Four electrons on a ring with two barriers

Four electrons (ħ = m = 1) move in the continuum on a ring of circumference 8, with −4 ≤ x ≤ 4, in the potential v(x) = 0.5χ[−1.5, −0.5] + 2χ[0.5, 1.5], where χ is 1 on its interval and 0 elsewhere. They have the softened Coulomb repulsion w(r) = 1/√(r² + 0.0625) along the chord r = (8/π)|sin(πΔx/8)|. E is the lowest singlet without flux. What does a flux Φ of half a quantum do?

Bounds, including those on w and one-electron levels, are rounded outwards (lower ones down, upper ones up). Gaps come from the printed numbers.

The lowest one-electron levels are:
Φ | orbital | free wavenumber | energy to first order in v | certified at least
0 | 1 | 0 | 0 + 0.313 | 0.108
0 | 2, 3 | ±(1/4)π | 0.308 + 0.312 ± 0.169 | 0.435, 0.695
0 | 4, 5 | ±(1/2)π | 1.234 + 0.313 ± 0.199 | 1.329, 1.766
½ | 1, 2 | ±(1/8)π | 0.077 + 0.313 ± 0.251 | 0.115, 0.388
½ | 3, 4 | ±(3/8)π | 0.694 + 0.313 ± 0.202 | 0.821, 1.122
Dropping w gives E ≥ 2 × 0.108 + 2 × 0.435 = 1.086, and w ≥ w(8/π) ≥ 0.390 for each of six pairs raises that to 3.426.

A preliminary trial state gives E ≤ 5.53. Bazley's inequality w ≥ P[P(w + c)⁻¹P]⁻¹P − c holds for any projection P and shift c > 0. If P keeps the orbital products with energy under the cutoff 5.53 + 6c, all others stay at or above 5.53, and a finite matrix gives the bound. Projected singly, the pairs in the orbitals (1,1,2,2), even or odd under exchange, would trade means for harmonic means:
pair | number | ⟨w⟩ | 1/⟨1/(w + 0.3)⟩ − 0.3
(1,1) even | 1 | 1.219 | 0.839
(1,2) odd | 3 | 0.959 − 0.425 ≈ 0.534 | 0.498
(1,2) even | 1 | 0.959 + 0.425 ≈ 1.384 | 0.963
(2,2) even | 1 | 1.075 | 0.696
First order is about 1.086 + 1.219 + 3 × 0.534 + 1.384 + 1.075 ≈ 6.366. The cutoff 7.33 keeps 162 singlets and gives 5.419. The best trial state's main configurations in the first eight orbitals have these uncertified weights.
orbitals | energy | in that matrix's lowest state | in the best trial state
(1,1,2,2) | 2 × 0.108 + 2 × 0.435 = 1.086 | 0.5061 | 0.4719
(1,1,2,3) | 2 × 0.108 + 0.435 + 0.695 = 1.346 | 0.1824 | 0.1852
(1,2,2,3) | 0.108 + 2 × 0.435 + 0.695 = 1.673 | 0.0677 | 0.0655
(1,1,3,3) | 2 × 0.108 + 2 × 0.695 = 1.606 | 0.0589 | 0.0596
(1,1,2,4) | 2 × 0.108 + 0.435 + 1.329 = 1.980 | 0.0535 | 0.0549
(1,2,3,4) | 0.108 + 0.435 + 0.695 + 1.329 = 2.567 | 0.0386 | 0.0444
(2,2,3,3) | 2 × 0.435 + 2 × 0.695 = 2.260 | 0.0121 | 0.0123
all others | – | 0.0807 | 0.1062

Rayleigh–Ritz gives upper bounds, and gaps are relative to w's effect, 4.40.
c | cutoff | states | lower | upper | gap | time
0.3 | 7.33 | 162 | 5.419 | 5.503 | 1.9% | 60 ms
1 | 11.53 | 448 | 5.458 | 5.489 | 0.70% | 0.15 s
2 | 17.53 | 1141 | 5.473 | 5.485 | 0.27% | 0.78 s
So 5.473 ≤ E ≤ 5.485. The trial state has ⟨Σw⟩ ≈ 3.87 and largest natural occupations 1.801, 1.594, 0.418, 0.152.

The same method encloses the other states.
state | bound without w | main orbitals and weight | lower | upper | minus E
lowest triplet at Φ = 0 | 1.346 | (1,1,2,3), 77% | 5.482 | 5.493 | [−0.003, 0.020]
lowest quintet at Φ = 0 | 2.567 | (1,2,3,4), 98% | 6.0157 | 6.0181 | [0.5307, 0.5451]
lowest singlet at Φ = ½ | 1.006 | (1,1,2,2), 64% | 5.353 | 5.366 | [−0.132, −0.107]
lowest triplet at Φ = ½ | 1.439 | (1,1,2,3), 74% | 5.570 | 5.581 | [0.085, 0.108]
lowest quintet at Φ = ½ | 2.446 | (1,2,3,4), 98% | 5.9068 | 5.9093 | [0.4218, 0.4363]
The flux lowers the ground state by between 0.107 and 0.132. The ground state is a singlet or triplet at Φ = 0 and a singlet at Φ = ½.

Other repulsions give:
w | ground state at Φ = 0 | at Φ = ½ | shift
0.1/√(r² + 0.0625) | singlet [1.6019, 1.6034] | singlet [1.5073, 1.5086] | [−0.0961, −0.0933]
0.25/√(r² + 0.0625) | singlet [2.3240, 2.3323] | singlet [2.2131, 2.2215] | [−0.1192, −0.1025]
0.5/√(r² + 0.0625) | singlet [3.438, 3.455] | singlet [3.317, 3.333] | [−0.138, −0.105]
1.5/√(r² + 0.0625) | triplet or singlet [7.313, 7.343] | singlet [7.228, 7.252] | [−0.115, −0.061]